Bounds on the inversion barrier of arsine

AsH₃ has three equal bonds from As, spaced evenly about the z axis at the polar angle ∠HAsz, one of them in the yz plane. The geometries, and the symmetries whose lowest states are wanted, are (each labelled in its own group):
∠HAsz | As–H | state | configuration
56° | 1.53 Å | ¹A′ in Cs | 7a₁² 5e⁴ 8a₁²
80° | 1.49 Å | ¹A′ in Cs | 7a₁² 5e⁴ 8a₁²
90° | 1.47 Å | ¹A₁ in C₂v | 8a₁² 9a₁² 4b₁² 4b₂²

At each geometry Ĥ is the Coulomb Hamiltonian of 8 electrons (28 more are frozen) in 7 orbitals: the highest occupied orbitals of restricted Hartree–Fock in cc-pVTZ, and the virtual combinations that complete the STO-3G space by largest overlap. Its rounded integrals define a finite-basis problem, not the continuum one. Bound the energy differences, in mEh, from k Lanczos steps on each Hartree–Fock (HF) determinant. Bounds are rounded outwards. Widths are taken from the printed bounds; other table entries, intermediate steps and diagnostics use unrounded values.

As exceptions, Ritz differences, bounds on differences and percentages based on them come from bounds that are already rounded. The percentage after “at least” is rounded down.

Count each spectrum from its own HF energy (−2235.973 Eh at 56°), so that the first Lanczos element is a₁ = 0. Later diagonal elements are a_k, and off-diagonal ones b_k. β is the second level rounded down, proved by an untimed Cholesky factorization of the whole matrix with its lowest state lifted. Percentages are the largest uncertified weights of excitations.
∠HAsz | HF energy | states | second level | β | largest part of b₁² | b₁ | a₂ | b₂
56° | 0 | 260 | 85% 8a₁ → 6e | 390 | 30% 5e² → 6e² | 238.67 | 1254.06 | 436.19
80° | 47.31427 | 260 | 91% 8a₁ → 9a₁ | 292 | 28% 5e² → 6e² | 235.43 | 1309.59 | 420.09
90° | 63.33159 | 152 | 80% 9a₁ → 10a₁ | 535 | 12% 8a₁ 9a₁ → 10a₁ 11a₁ | 232.84 | 1351.59 | 418.55

The lowest Ritz value U is an upper bound, and Temple's U − σ²/(β − U) a lower one. Lehmann's, the best from the same moments, is the lowest level after adding the diagonal element that makes β an eigenvalue. Take k = 2. At 56°, U = 1254.06/2 − √(1254.06²/4 + 238.67²) ≈ −43.89, with the residual σ = 436.19×43.89/√(238.67² + 43.89²) = 78.89, so Temple gives −43.89 − 78.89²/433.89 ≈ −58.3. Lehmann's extra element is 390 + 436.19²/(1254.06 − 390 + 238.67²/390) = 578.4, which gives −56.4. At 90°, U = 1351.59/2 − √(1351.59²/4 + 232.84²) ≈ −38.99, with the residual σ = 418.55×38.99/√(232.84² + 38.99²) = 69.13, so Temple gives −38.99 − 69.13²/573.99 ≈ −47.4. Lehmann's extra element is 535 + 418.55²/(1351.59 − 535 + 232.84²/535) = 725.8, which gives −46.3.

To enclose the difference between 90° and 56° (uncertified, 69.36), start from that of the HF energies, add a bound on the first one's correlation energy, and subtract the opposite bound on the second's. The correlation energies shown use Lehmann's bound:
k | ms | correlation, 56° | correlation, 90° | Ritz difference (no bound) | Temple | Lehmann | width/difference
1 | 0.7 | [−146.1, 0] | [−101.4, 0] | 63.3 | [−38.1, 209.5] | [−38.1, 209.5] | 3.6
2 | 1 | [−56.4, −43.8] | [−46.3, −38.9] | 68.2 | [59.7, 82.8] | [60.8, 80.9] | 0.29
3 | 1 | [−48.6, −47.0] | [−42.01, −41.26] | 69.07 | [68.18, 70.98] | [68.32, 70.68] | 0.034
4 | 2 | [−47.76, −47.47] | [−41.64, −41.49] | 69.31 | [69.11, 69.70] | [69.16, 69.61] | 0.0065
6 | 2 | [−47.601, −47.582] | [−41.571, −41.563] | 69.35 | [69.338, 69.384] | [69.342, 69.370] | 0.00040

Against the uncertified −47.593 and −41.567, the printed upper bounds at k = 4 are off by 0.123 and 0.077, which cancel to 0.046 in their difference. In the enclosure they add, along with Lehmann's 0.167 and 0.073, to 0.44 before its own rounding. The first row to prove that 90° lies above 56° is k = 2. Correlation within this space raises the difference by at least 9.4%.

∠HAsz | largest weights (uncertified) | correlation, k = 6 | above 56° | kJ/mol | CCSD(T), kJ/mol
56° | 96% RHF and 1.5% 5e² → 6e² | [−47.601, −47.582] | 0 | 0 | 0
80° | 96% RHF | [−44.022, −43.986] | [50.874, 50.930] | [133.56, 133.72] | 126.5
90° | 97% RHF | [−41.571, −41.563] | [69.342, 69.370] | [182.05, 182.14] | 164.7

No other symmetry of the same spin in this space falls below these bounds. So in this model any path from 56° through the 90° geometry climbs at least 182.05 kJ/mol; other paths are not bounded. The last column, uncertified, correlates the valence electrons in all of cc-pVTZ. It puts 90° 9.6% below the middle of its interval, an effect of the small space that the bounds do not cover.